The best order of 7 unequal screened charges in a linear harmonic trap

7 classical particles move on the x axis: 3 of kind A (charge q = 1, trap energy x²), 2 of kind B (charge q = 2, trap energy 0.5x²) and 2 of kind C (charge q = 3, trap energy 0.5x²). A pair at distance r adds qq′ exp(−r)/r. Find the order in the ground state, and enclose its energy E₀.

Bounds, including the cost of other orders, are rounded outwards (lower ones down, upper ones up), and the closest rival's energy down and its slack up. Percentages come from the printed bounds.

Clusters first. Write each trap energy as kx²/2. The k total 10, so Lagrange's identity bounds the trap energy below by Σ_pairs kk′r²/20, and each pair can be minimized alone.
pair | number | energy | best r | minimum
AA | 3 | (1/5)r² + exp(−r)/r | 1.186 | 0.5389
AB | 6 | (1/10)r² + 2 exp(−r)/r | 1.702 | 0.5039
AC | 6 | (1/10)r² + 3 exp(−r)/r | 1.876 | 0.5969
BB | 1 | (1/20)r² + 4 exp(−r)/r | 2.342 | 0.4384
BC | 4 | (1/20)r² + 6 exp(−r)/r | 2.552 | 0.5088
CC | 1 | (1/20)r² + 9 exp(−r)/r | 2.77 | 0.5872
So E₀ ≥ 11.28. The sum of a triple's three such pair energies has the minimum (certified as below) AAA 1.967 (×1), AAB 1.767 (×6), AAC 1.961 (×6), BAB 1.561 (×3), BAC 1.721 (×12), CAC 1.887 (×3), BBC 1.890 (×2), CBC 2.051 (×2). Each pair lies in 5 triples, and dividing the total by 5 gives E₀ ≥ 12.64. The 35 clusters of 4, divided by 10, give 14.29. The 21 clusters of 5, divided by 10, give 15.94.

In a fixed order each pair energy is convex in x′ − x, so it lies above its tangent at trial positions, a constant force qq′ e⁻ʳ(1 + r)/r². The particles then decouple. With G the net force on one from the others, minimizing kx²/2 − Gx gives E ≥ E_trial − Σ (kx − G)²/(2k) for that whole order. Take CBAAABC at −2.66, −1.35, −0.55, 0, 0.55, 1.35, 2.66. For each later particle, a row gives the distance, the pair energy and the force on that particle.
C₁ | 1.31, 1.2358, 2.179 | 2.11, 0.1724, 0.254 | 2.66, 0.0789, 0.109 | 3.21, 0.0377, 0.049 | 4.01, 0.0271, 0.034 | 5.32, 0.0083, 0.01
B₂ | 0.8, 1.1233, 2.527 | 1.35, 0.3841, 0.669 | 1.9, 0.1574, 0.24 | 2.7, 0.0996, 0.136 | 4.01, 0.0271, 0.034
A₃ | 0.55, 1.049, 2.956 | 1.1, 0.3026, 0.578 | 1.9, 0.1574, 0.24 | 3.21, 0.0377, 0.049
A₄ | 0.55, 1.049, 2.956 | 1.35, 0.3841, 0.669 | 2.66, 0.0789, 0.109
A₅ | 0.8, 1.1233, 2.527 | 2.11, 0.1724, 0.254
B₆ | 1.31, 1.2358, 2.179
particle | G | kx | slack
C₁ | −2.635 | −2.66 | 0.00031
B₂ | −1.427 | −1.35 | 0.0030
A₃ | −1.042 | −1.1 | 0.00084
A₄ | 0 | 0 | 0
A₅ | 1.042 | 1.1 | 0.00084
B₆ | 1.427 | 1.35 | 0.0030
C₇ | 2.635 | 2.66 | 0.00031
The rows' pair energies sum to 1.5602 + 1.7915 + 1.5467 + 1.512 + 1.2957 + 1.2358, and the trap adds 9.5031. The minimum for CBAAABC is therefore in [18.4367, 18.4451].

trial for CBAAABC | lower | upper | gap/E₀
equal spacing 0.9 from −2.7, matched to the equilibrium | −23 | 22 | 244%
equilibrium rounded to 0.1 | 16.8 | 18.6 | 9.8%
equilibrium rounded to 0.01 | 18.4367 | 18.4451 | 0.046%
equilibrium rounded to 0.001 | 18.444594 | 18.444639 | 0.00024%
Measured from the final upper bound, the cluster bounds leave 39%, 31%, 23% and 14%.

The closest rival, BCAAABC, taken at −2.72, −1.46, −0.53, 0.02, 0.57, 1.37, 2.68, has the unbalanced forces 0.028, −0.034, 0.026, 0.02, −0.068, 0.077, −0.04, so it can't go below its energy less its slack, 19.123 − 0.007 = 19.116. Certifying all 108 orders (up to reflection) at their equilibria, in interval arithmetic, took 0.2 s. The table has the lowest 14 and the highest two.
rank | order | spacings | E, at least
1 | CBAAABC | 1.30, 0.81, 0.55, 0.55, 0.81, 1.30 | 18.444635
2 | BCAAABC | 1.26, 0.93, 0.55, 0.55, 0.80, 1.30 | 19.122
3 | BBAAACC | 1.13, 0.81, 0.55, 0.55, 0.92, 1.43 | 19.179
4 | CAAABBC | 1.18, 0.58, 0.54, 0.71, 0.94, 1.27 | 19.52
5 | CABAABC | 1.17, 0.69, 0.69, 0.54, 0.80, 1.29 | 19.63
6 | BCAAACB | 1.25, 0.93, 0.55, 0.55, 0.93, 1.25 | 19.80
7 | CAABABC | 1.18, 0.57, 0.66, 0.67, 0.80, 1.28 | 19.94
8 | BCBAAAC | 1.22, 1.07, 0.70, 0.53, 0.57, 1.18 | 20.30
9 | BCAABAC | 1.25, 0.93, 0.54, 0.69, 0.69, 1.17 | 20.33
10 | BABAACC | 1.01, 0.69, 0.69, 0.54, 0.92, 1.42 | 20.45
11 | BAAABCC | 1.02, 0.57, 0.53, 0.70, 1.07, 1.39 | 20.51
12 | BBCAAAC | 1.09, 1.06, 0.82, 0.54, 0.57, 1.18 | 20.64
13 | BCABAAC | 1.23, 0.93, 0.68, 0.66, 0.57, 1.18 | 20.68
14 | BAAACBC | 1.02, 0.57, 0.53, 0.81, 1.06, 1.26 | 20.82
107 | AACCBBA | 0.57, 0.70, 1.02, 0.90, 0.81, 0.64 | 31.75
108 | AABCCBA | 0.56, 0.60, 0.89, 1.03, 0.92, 0.63 | 31.78
The first equilibrium's energy is at most 18.444636. So 18.444635 ≤ E₀ ≤ 18.444636, and the ground state is CBAAABC. Any inequivalent order costs at least 0.67 more, about 3.6% of E₀.